Closed-form bounds for zethrene in the Hubbard model

The molecule is C₂₄H₁₄, with the SMILES c1cc2cccc3c4cc5cccc6cccc(c4cc(c1)c23)c65. Its 24 carbons, numbered in that order, have one π orbital each, and the 29 bonds are 1–2–…–22, 1–22, 3–23, 7–23, 8–19, 10–24, 14–24, 18–24 and 21–23. The Hamiltonian is H = −t Σ hᵢⱼ + U Σ nᵢ↑nᵢ↓, where hᵢⱼ = Σσ (c†ᵢσ cⱼσ + h.c.) hops along a bond. Here t = 1 and U = 6, so energies are in units of t.

We bracket E₀, the lowest energy of this finite lattice model with 24 π electrons, from the bond graph and its spectrum. Working figures are rounded, while bounds come from interval arithmetic.

Bounds are rounded outwards (lower ones down, upper ones up), and working figures to the nearest. Gaps and percentages come from the printed bounds, and a percentage after “at least” is rounded down.

The graph is bipartite, with the 12 atoms 1, 3, 5, 7, 9, 11, 13, 15, 17, 19, 21 and 24 on one sublattice and 12 on the other, so by Lieb's theorem the ground state has spin 0. Its adjacency matrix A has no zero eigenvalues, and the eigenvalues are ±x, where y = x² solves y¹² − 29y¹¹ + 362y¹⁰ − … + 81 = 0. So x = 2.5904, 2.3586, 1.9006, 1.8079, 1.6830, 1.4212, 1.1632, 1 (three times), 0.7755 and 0.1987. Dropping the repulsion gives E₀ ≥ −2Σx ≥ −33.799.

Langer and Mattis's bound splits H − 36 by spin, into two copies of Tσ + 1.5Σsᵢ(nᵢσ − ½), where Tσ is one spin's hopping and sᵢ = 2nᵢ,−σ − 1 = ±1 is conserved. With s the diagonal matrix of those signs, each is at least −½tr√(A² + 2.25 − 1.5(As + sA)). Changing sign on one sublattice reverses only the last term, so by concavity it can be dropped:
E₀ ≥ 36 − tr√(A² + 2.25) ≈ 36 − 2(2.9934 + 2.7952 + 2.4212 + 2.3491 + 2.2544 + 2.0664 + 1.8982 + 3×1.8028 + 1.6886 + 1.5131) = −14.7760, and the certified bound is E₀ ≥ −14.776.

Counting closed walks avoids the eigenvalues. From tr A² = 58, Jensen's inequality gives E₀ ≥ 36 − 24√(29/12 + 2.25) ≥ −15.846. The graph has 29 bonds, 44 two-bond paths, 68 three-bond paths, 10 three-armed stars and six 6-cycles, so tr A⁴ = 2×29 + 4×44 = 234 and tr A⁶ = 2×29 + 12×44 + 6×68 + 12×10 + 12×6 = 1186. The Gauss rule with these moments of y = x² has nodes at the roots of 563y² − 3723y + 3508, 1.138 and 5.475, with weights 16.924 and 7.076. It can only overestimate √(y + 2.25), whose fourth derivative is negative, so E₀ ≥ −14.819, which recovers 96% of the 1.070 that Jensen lost.

For upper bounds, let the two spins fill the negative levels of −A with opposite staggered potentials ±Δ. At Δ = 2.6, with ω = √(x² + Δ²), each eigenvalue ±x contributes −x²/ω to the hopping energy and Δ/ω to the total staggered moment.

x | eigenvalues | ω | x²/ω | Δ/ω
2.5904 | 2 | 3.6702 | 1.8283 | 0.7084
2.3586 | 2 | 3.5104 | 1.5847 | 0.7407
1.9006 | 2 | 3.2206 | 1.1216 | 0.8073
1.8079 | 2 | 3.1668 | 1.0321 | 0.8210
1.6830 | 2 | 3.0972 | 0.9145 | 0.8395
1.4212 | 2 | 2.9631 | 0.6817 | 0.8775
1.1632 | 2 | 2.8483 | 0.4750 | 0.9128
1.0000 | 6 | 2.7857 | 0.3590 | 0.9333
0.7755 | 2 | 2.7132 | 0.2217 | 0.9583
0.1987 | 2 | 2.6076 | 0.0151 | 0.9971

The hopping energy is −17.9034, and the moment per atom is m = 0.87188. Each atom's double occupancy is (1 − mᵢ²)/4, and uneven moments only lower the total, so this spin-density wave's repulsion is at most 36(1 − m²) ≈ 8.6337, and E₀ ≤ −9.269. A self-consistent unrestricted determinant reaches −9.287, with |n↑ − n↓| = 0.89 (1, 2, 4, 5, 6, 9, 11, 12, 13, 15, 16, 17, 20, 22), 0.85 (23, 24) and 0.84 (3, 7, 8, 10, 14, 18, 19, 21) on the atoms in brackets.

A product of singlets puts the six-electron ground state on the hexagons {1, 2, 3, 21, 22, 23} and {10, 11, 12, 13, 14, 24} (at most −2.6485 each) and the two-electron one on 4–5, 6–7, 8–9, 15–16, 17–18 and 19–20 (3 − √13 = −0.6056 each). The other 11 bonds average to zero, so E₀ ≤ −8.930.

With the unrestricted determinant, −14.776 ≤ E₀ ≤ −9.287, a gap of 59% of that state's binding energy from separate atoms. A matrix-product state of bond dimension 200 reaches −11.622, so at least 42% of that gap is on the upper side. Redoing the closed-form constructions at other U, with Δ retuned (to 0, the free determinant, for U ≤ 1), gives:

U | E₀ ≥ | ≤ spin-density wave | ≤ product of singlets | gap to the best of these
0.5 | −31.001 | −30.798 | −25.143 | 0.66%
1 | −28.555 | −27.798 | −22.571 | 2.7%
2 | −24.467 | −21.815 | −18.235 | 12%
4 | −18.619 | −13.279 | −12.307 | 40%
8 | −12.129 | −7.076 | −6.929 | 71%
16 | −6.853 | −3.602 | −3.597 | 90%